Seven quantum particles joined as a network of 9 bonds: bounds from springs

Seven distinguishable particles of mass 1 move in the one-dimensional continuum at zero total momentum. They are bonded along 12, 14, 15, 16, 17, 23, 34, 36, 45, and H = Σpᵢ²/2mᵢ + Σ_bonds v(r), with ħ = 1. Bound the ground-state energy E for v = ln r and v = r.

Bounds are rounded outwards (lower ones down, upper ones up), and the constants in their formulas in the safe direction. Percentages come from the printed numbers.

If the kinetic energy is at least Σap², with each p conjugate to its bond, then E is at least the sum of the lowest levels e(a) of ap² + v. The naive split divides each particle's 1/2m equally among its bonds. Any springs kr²/2 on the bonds give a split that wastes nothing: if their ground state has ⟨r²⟩ = (1/2)D on a bond, then a = kD²/2 and p = Σₗ⟨rₗ·r⟩pₗ/⟨r²⟩ (optimized Hall–Post). In the tables D, a and e are rounded down in turn, and sums count each bond of a row. For k = 1 the normal modes' z = ω² solve (z − 2)(z⁵ − 16z⁴ + 93z³ − 242z² + 277z − 112) = 0, and are 0.938, 1.45, 2, 3.08, 4.24, 6.29, so Σω = ΣD ≈ 9.91.
bonds | naive a | D | a
12, 16 | 1/10 + 1/4 = 7/20 | 1.08290 | 0.58633
14 | 1/10 + 1/6 = 4/15 | 0.96322 | 0.46389
15 | 1/10 + 1/4 = 7/20 | 1.06051 | 0.56234
17 | 1/10 + 1/2 = 3/5 | 1.28700 | 0.82818
23, 36 | 1/4 + 1/6 = 5/12 | 1.12618 | 0.63414
34 | 1/6 + 1/6 = 1/3 | 1.07867 | 0.58176
45 | 1/6 + 1/4 = 5/12 | 1.10262 | 0.60788

For v = ln r, scaling gives e(a) ≥ −0.529838 + (ln a)/2. The best springs obey k ∝ 1/D, solved by iteration (0.05 s) and rounded.
bond | naive e | e at k = 1 | tuned k | D | a | e
12 (×2) | −1.0548 | −0.7968 | 0.85 | 1.17860 | 0.59036 | −0.7934
14 | −1.1908 | −0.9139 | 1 | 1.00399 | 0.50399 | −0.8725
15 | −1.0548 | −0.8177 | 0.89 | 1.12906 | 0.56727 | −0.8133
17 | −0.7853 | −0.6242 | 0.63 | 1.59878 | 0.80517 | −0.6382
23 (×2) | −0.9676 | −0.7576 | 0.81 | 1.23948 | 0.62220 | −0.7671
34 | −1.0792 | −0.8007 | 0.87 | 1.15584 | 0.58114 | −0.8013
45 | −0.9676 | −0.7788 | 0.85 | 1.17833 | 0.59009 | −0.7936
Summing over bonds gives E ≥ −9.1225 (naive), −7.0441 (k = 1) and −7.0399 (tuned k). Parabolas α + 3.97 kr²/2 that touch v lie above it, so envelope theory gives Σα + (1/2)Σω ≤ −9.8910 + 4.5175 × √3.97, and E ≤ −0.8899. A Gaussian with variances sD has ⟨H⟩ ≤ 1.1294/s + 4.5 ln s − 4.8858, so E ≤ −6.6065 at s = 0.251. Write it as exp(−ρ²/4s). Any function of this hyperradius ρ sees at most −0.75294∇² + 9 ln ρ − 12.157 in 6 dimensions, the operator that reproduces those terms, so E ≤ −6.7221.
Thus −7.0399 ≤ E ≤ −6.7221. Relative to ⟨T⟩ = 4.5, the three splits fall short by 53%, 7.2% and 7.1%, and the envelope misses by 130%. Tuning the springs closes 1% of the gap left at k = 1.

For v = r, scaling gives e(a) ≥ 1.01879 a^(1/3). The best springs obey k ∝ 1/√D, solved by iteration (0.06 s) and rounded.
bond | naive e | e at k = 1 | tuned k | D | a | e
12 (×2) | 0.7179 | 0.852704 | 0.94 | 1.12033 | 0.58991 | 0.854436
14 | 0.6557 | 0.788659 | 1 | 0.98073 | 0.48091 | 0.798189
15 | 0.7179 | 0.840912 | 0.95 | 1.08976 | 0.56409 | 0.841784
17 | 0.8592 | 0.956737 | 0.84 | 1.39699 | 0.81966 | 0.953445
23 (×2) | 0.7609 | 0.875278 | 0.91 | 1.17435 | 0.62748 | 0.872203
34 | 0.7063 | 0.850483 | 0.94 | 1.11197 | 0.58114 | 0.850181
45 | 0.7609 | 0.863026 | 0.93 | 1.13582 | 0.59989 | 0.859228
Summing over bonds gives E ≥ 6.6576 (naive), 7.755781 (k = 1) and 7.756105 (tuned k). Parabolas α + 1.61 kr²/2 that touch v lie above it, so envelope theory gives Σα + (1/2)Σω ≤ 3.0149 + 4.7674 × √1.61, and E ≤ 9.0641. A Gaussian with variances sD has ⟨H⟩ ≤ 1.1919/s + 7.6763 √s, so E ≤ 7.7974 at s = 0.459. Functions of its hyperradius see at most −0.79460∇² + 3.2666 ρ in 6 dimensions, so E ≤ 7.7845.
Thus 7.756105 ≤ E ≤ 7.7845. Relative to the best upper bound, the three splits fall short by 14%, 0.37% and 0.36%, and the envelope misses by 16%. Tuning the springs closes 1% of the gap left at k = 1.